Weighted cluster bounds for the attractive Hubbard model on the strained honeycomb lattice at n = 1/3

Spin-½ electrons move on an infinite two-dimensional lattice with sites A and B in each cell. Each cell's bonds, with the far end's cell offset in brackets, are of two types:
  α (zigzag chains): B–A(1,0), B–A(0,1), with t = 1
  β (between chains): A–B, with t = 2
Each site has three bonds.

  H = −Σ_bonds t T_ij + Σ_sites U d_i,

with T_ij = Σ_σ (c†_iσ c_jσ + h.c.), n_i = n_i↑ + n_i↓ and d_i = n_i↑ n_i↓. Here U = −2. There are n = 1/3 electrons per site, or 2/3 per cell, and e is the ground-state energy per site. How well do clusters of 2 to 8 sites, and stars, bound e from below?

Bounds are rounded outwards (lower ones down, upper ones up), and levels are rounded down unless marked “about”. Unless stated otherwise, gaps and percentages come from the printed numbers.

Single bonds. Sharing each site's terms equally among its bonds writes H − μ Σ n_i, with μ = −4, as a sum of two-site operators h.
  α, 2 per cell: h = −T_12 − (2/3)(d_1 + d_2) + (4/3)(n_1 + n_2). Its covalent and even ionic singlets form [[8/3, −2], [−2, 2]]. With N = 0 to 4 electrons the lowest levels are 0, 1/3, 7/3 − (1/3)√37 ≥ 0.3057, 7/3 and 4.
  β, 1 per cell: h = −2 T_12 − (2/3)(d_1 + d_2) + (4/3)(n_1 + n_2). Its covalent and even ionic singlets form [[8/3, −4], [−4, 2]]. The levels are 0, −2/3, 7/3 − (1/3)√145 ≥ −1.6806, 4/3 and 4.
A cell has ⟨Σ n_i⟩ = 2/3, so e ≥ [2 × (0) − 1.6806 − 4 × 2/3]/2 ≥ −2.1737.

Stars. Give each site its own terms, with μ = −2.5, and half of each of its bonds. Its neighbours then enter through a single orbital 2, with hopping ½√(Σt²).
  Σt² = 2 × 1² + 2², so h = −√1.5 T_12 − 2 d_1 + 2.5 n_1, with lowest levels 0, −0.5, −1.0624, 1.5 and 3 for N = 0 to 4.
So e ≥ [2 × (−1.0624) − 2.5 × 2/3]/2 ≥ −1.8958.

Upper bounds come from trial states. Uncorrelated sites, filled at random so as to minimize just the on-site terms, have energy −1/3. A BCS state (on-site pair amplitudes up to 0.09) gives e ≤ −1.1641. Separate strips holding 8/9 of the bonds, in matrix-product states of bond dimension 50, give e ≤ −1.1300. A gap is the distance from a lower bound to −1.1641, relative to the energy −1/3 + 1.1641 ≈ 0.8308 gained over the uncorrelated sites.

Anderson's clusters. Averaging a ground state over the lattice's symmetries keeps its energy and gives equivalent terms equal means. All sites are equivalent. So if a cluster operator h has the same total coefficient, for each type of term, as one cell of H − μ Σ n_i, then 2e − (2/3)μ = ⟨h⟩, which is at least the lowest level λ of h over all sectors of particle number and Sᶻ. Each bound has its own best μ, and a cluster's means refer to a mixture of the lowest states of h with the right density. The table gives the lower bound on e when each total is shared equally, and when the shares are optimized. Sites are named by position, so B10 is site B of cell (1,0).
row | sites | shape | bonds | largest sector | equal weights | optimized | gap | seconds
(a) | A00 B00 A01 | path | 1α 1β | 9 | −1.5525 | −1.4575 | 35% | <0.1
(b) | A00 B00 A01 B01 | path | 1α 2β | 36 | −1.7470 | −1.4310 | 32% | <0.1
(c) | A00 B00 A01 A10 | star | 2α 1β | 36 | −1.7701 | −1.4300 | 32% | <0.1
(d) | A01 B01 A10 B10 A11 | path | 2α 2β | 100 | −1.5429 | −1.4180 | 31% | <0.1
(e) | A00 B00 A01 B01 A10 | tree | 2α 2β | 100 | −1.6474 | −1.4139 | 30% | 0.1
(f) | B00 A01 B01 A10 B10 A11 | 6-ring | 4α 2β | 400 | −1.4469 | −1.4067 | 29% | 0.2
(g) | A01 B01 A02 B10 A11 B11 | tree | 3α 2β | 400 | −1.6749 | −1.4026 | 29% | 0.2
(h) | A00 B00 A01 B01 A10 B10 A11 | 6-ring, one dangling site | 4α 3β | 1225 | −1.3939 | −1.3435 | 22% | 0.9
(i) | A01 B01 A02 B02 B10 A11 B11 | tree | 3α 3β | 1225 | −1.6037 | −1.3637 | 24% | 1
(j) | A00 B00 A01 B01 A10 B10 A11 B11 | 6-ring, two dangling sites | 4α 4β | 4900 | −1.4245 | −1.3179 | 19% | 3
(k) | A01 B01 A02 A10 B10 A11 B11 A20 | tree | 4α 3β | 4900 | −1.5702 | −1.3440 | 22% | 8
With equal weights (b), (c), (e), (g), (i), (j) and (k) each lose to some smaller cluster. Optimized, (h) with 7 sites beats every equal-weight row. At equal size, optimized (g) beats (f) despite having fewer bonds.

Number the sites as listed, from 1. Row (a) has bonds α 23, β 12. Its optimized weights, at μ = −4.37, round to
  h = −2 T_23 − 2 T_12 − 0.63 d_1 − 2.74 d_2 − 0.63 d_3 + 2 n_1 + 4.74 n_2 + 2 n_3.
With 0, 1, 2, … electrons the lowest levels are about 0.000, 0.23, −0.003, 1.79, 3.27, 8.95, 13.48. The proved minimum gives e ≥ [−0.0031 − 4.37 × 2/3]/2 ≥ −1.4583. A separate certificate, not shown, has less rounded coefficients, and its own minimum over all particle numbers gives −1.4575.

Row (f) has bonds α 12 14 36 56, β 23 45. Its optimized weights, at μ = −3.67, round to
  h = −2(T_12 + T_14 + T_36 + T_56)/4 − 2(T_23 + T_45)/2 − 1.15(d_1 + d_6)/2 − 2.85(d_2 + d_3 + d_4 + d_5)/4 + 1.73(n_1 + n_6)/2 + 5.61(n_2 + n_3 + n_4 + n_5)/4.
The levels are about 0.00, −0.11, −0.367, −0.08, −0.01, 0.46, 0.70, 1.76, 2.65, 4.70, 6.51, 8.70, 10.68. The proved minimum gives e ≥ [−0.3667 − 3.67 × 2/3]/2 ≥ −1.4067.

Row (g) has bonds α 23 25 45, β 12 56. Its optimized weights, at μ = −4.09, round to
  h = −0.77(T_23 + T_45)/2 − 1.23 T_25 − 2(T_12 + T_56)/2 − 0.71(d_1 + d_6)/2 − 3.09(d_2 + d_5)/2 − 0.2(d_3 + d_4)/2 + 1.93(n_1 + n_6)/2 + 5.64(n_2 + n_5)/2 + 0.61(n_3 + n_4)/2.
The levels are about 0.00, 0.02, −0.078, 0.14, 0.31, 0.69, 1.03, 1.60, 2.02, 4.04, 5.73, 9.38, 12.36. The proved minimum gives e ≥ [−0.0785 − 4.09 × 2/3]/2 ≥ −1.4026.

Row (j) has bonds α 23 25 47 67, β 12 34 56 78. In its certificate, at μ = −3.14, h is the sum over rows of the coefficient times the average of the operators.
operators | equal share | mean at equal shares (uncertified) | optimized coefficient, rounded
T_ij on β bonds, total −2:
  T_12, T_78 | 1/2 | 0.58 | −0.79
  T_34, T_56 | 1/2 | 0.47 | −1.21
d_i, total −4:
  d_1, d_8 | 1/4 | 0.01 | 0.2
  d_2, d_7 | 1/4 | 0.14 | −1.76
  d_3, d_4, d_5, d_6 | 1/2 | 0.04 | −2.44
n_i, total 6.28:
  n_1, n_8 | 1/4 | 0.15 | 0.41
  n_2, n_7 | 1/4 | 0.60 | 2.49
  n_3, n_4, n_5, n_6 | 1/2 | 0.29 | 3.38
The terms that leave no choice add −2(T_23 + T_25 + T_47 + T_67)/4.
The levels are about 0.00, −0.22, −0.542, −0.539, −0.543, −0.45, −0.47, −0.28, −0.06, 0.54, 1.09, 2.20, 3.14, 4.49, 5.59, 7.16, 8.56. The proved minimum gives e ≥ [−0.5429 − 3.14 × 2/3]/2 ≥ −1.3182. A separate certificate with less rounded coefficients gives −1.3179. Equal weights let ⟨n_2⟩ exceed ⟨n_1⟩ by 0.45, and the optimum brings both to about 0.33.

Reweighting (j) gains 0.1066, or 41% of its gap at equal weights. By the unrounded bounds of separate runs, reweighting only n_i gives 87% of that gain, only d_i gives 43% and only T_ij gives 3%. Reweighting all but n_i gives 43%, all but d_i gives 87% and all but T_ij gives 97%.

The gap 0.1538 of (j) splits among the terms of H by the difference of their uncertified means:
term | coefficient per site | mean in the bound | in the best trial state | part of the gap
T_ij on α bonds | −1 | 0.6108 | 0.4775 | 0.133
T_ij on β bonds | −1 | 0.6091 | 0.6154 | −0.006
d_i | −2 | 0.0490 | 0.0356 | 0.027

Result: −1.3179 ≤ e ≤ −1.1641, a gap of 19%. The lower bound comes from the separate certificate for row (j).